Can H₈⁷⁺ as a hexagonal umbrella hold together at any size?

Nucleus 1 (charge 1) is at (0,0,0); nuclei 2–7 (charge 1) are at height z = −0.5a, a from the z axis, at azimuths 0°, 60°, …, 300°; nucleus 8 (charge 1) is at (0,0,0.6a). They are held fixed. An electron in ℝ³, at distances r₁, …, r₈ from them, has H = −½Δ − 1/r₁ − … − 1/r₈ in atomic units. Does its ground energy E(a), plus the nuclear repulsion, ever fall below hydrogen's −0.5? If the charges are multiplied by t, below which t* does some size fall under the scaled atom's −0.5t²?

Bounds are rounded outwards (lower ones down, upper ones up), with coefficients of −1/a² rounded up and sizes after "up to" rounded down. The gap comes from the printed bounds.

The point group C₆v makes the sites within {2–7} equivalent. The repulsion is u/a with u = 1/0.6 + 6/1 + 6/1.12 + 6/1.49 + 6/1.73 + 3/2, which with exact distances is between 22 and 22.1. So H₈⁷⁺ can be bound only where B = a(−0.5 − E) exceeds u.

Large a. For any vector field F, ‖∇ψ + Fψ‖² ≥ 0 shows that E is above the least value of W = potential + ½div F − ½F². Take F radial, of size Z(1 − r²/(0.3a)²), within 0.3a of each nucleus Z, and zero elsewhere. There the other charges Z′, at distances xa, attract by at most Φ/a + Gr/a², with Φ = Σ Z′/x and G = Σ Z′/(x(x − 0.3)). So W ≥ −Z²/2 − Φ/a − Gr/a² + (Z²r²/2 − 2Zr)/(0.3a)². Minimizing over r leaves −Z²/2 − Φ/a − (2 + 0.09G/Z)²/(0.18a²). Outside, W is harmonic, and it jumps up on leaving a sphere, so it is no lower. With exact distances and Φ and G rounded up, E is above the least of these:
site 1: Φ = 1/0.6 + 6/1.12 ≈ 7.04 and G = 1/(0.6×0.3) + 6/(1.12×0.818) ≈ 12.12, giving −0.5 − 7.04/a − 53.1/a²;
site 2: Φ = 2/1 + 1/1.12 + 1/1.49 + 2/1.73 + 1/2 ≈ 5.23 and G = 2/(1×0.7) + 1/(1.12×0.818) + 1/(1.49×1.19) + 2/(1.73×1.43) + 1/(2×1.7) ≈ 5.62, giving −0.5 − 5.23/a − 34.9/a²;
site 8: Φ = 1/0.6 + 6/1.49 ≈ 5.71 and G = 1/(0.6×0.3) + 6/(1.49×1.19) ≈ 8.96, giving −0.5 − 5.71/a − 43.8/a².

Small a. E rises with a (Lieb–Simon) from the united atom's −32, so B ≤ u up to a = 22/31.5 ≥ 0.69. Birman–Schwinger floors carry that on. They keep 2 shells of Sturmians a site, and overstate the attraction by giving all later shells the next one's strength, 1/3:
E(0.69) ≥ −9.27 covers a ≤ 22/8.77, so up to 2.5.
E(2.5) ≥ −5.67 covers a ≤ 22/5.17, so up to 4.2.
From 4.2 on, the large-a formula gives B ≤ 19.7 ≤ 22. So no size of this H₈⁷⁺ is bound. With 1 shell the steps only get to 2.2. It takes 2 steps with 2 shells (20 ms) and 2 steps with 3 shells (30 ms).

Charges times t, at size a/t, have t² times the energy and t³ times the repulsion, so t* = sup B/u. (Below it the cluster beats one atom and bare nuclei, though it may still break up in other ways.) The floors below use 15 shells, or where starred Neumann bracketing with a sphere around each nucleus. Between rows E rises, and a²E lies above its chord, being a minimum of functions linear in a. That gives a ceiling on B throughout the stretch from the row before. The last column, from Gaussians, is uncertified.
a | E ≥ | B ≤ | B ≤, throughout | B ≈
0.75 | −8.462 | 5.98 | 6.35 | 5.97
1.5 | −4.962 | 6.70 | 6.70 | 6.69
2.25 | −3.580 | 6.93 | 6.93 | 6.92
3 | −2.843 | 7.03 | 7.04 | 7.02
3.75 | −2.387 | 7.08 | 7.09 | 7.06
4.5 | −2.079 | 7.11 | 7.12 | 7.08
6 | −1.691 | 7.15 | 7.19 | 7.07
7.5 | −1.462 | 7.22 | 7.24 | 7.06
9 | −1.316 | 7.35 | 7.35 | 7.04
12 | −1.156 | 7.88 | 7.88 | 7.03
15 | −1.085 | 8.78 | 8.78 | 7.03
18 | −1.050* | 9.90 | 9.90 | 7.03
22.5 | −0.9178 (large-a formula) | 9.41 | 9.90 | 7.03
Beyond 22.5, the large-a formula gives B ≤ 9.4. At a = 3.75 a Sturmian trial function has E ≤ −2.377, so B reaches 7.03. The ceiling 9.9 comes from 18 ≤ a ≤ 22.5. So 7.03/22.1 ≤ t* ≤ 9.9/22, or t* is in [0.318, 0.450], a gap of 42% of the lower end.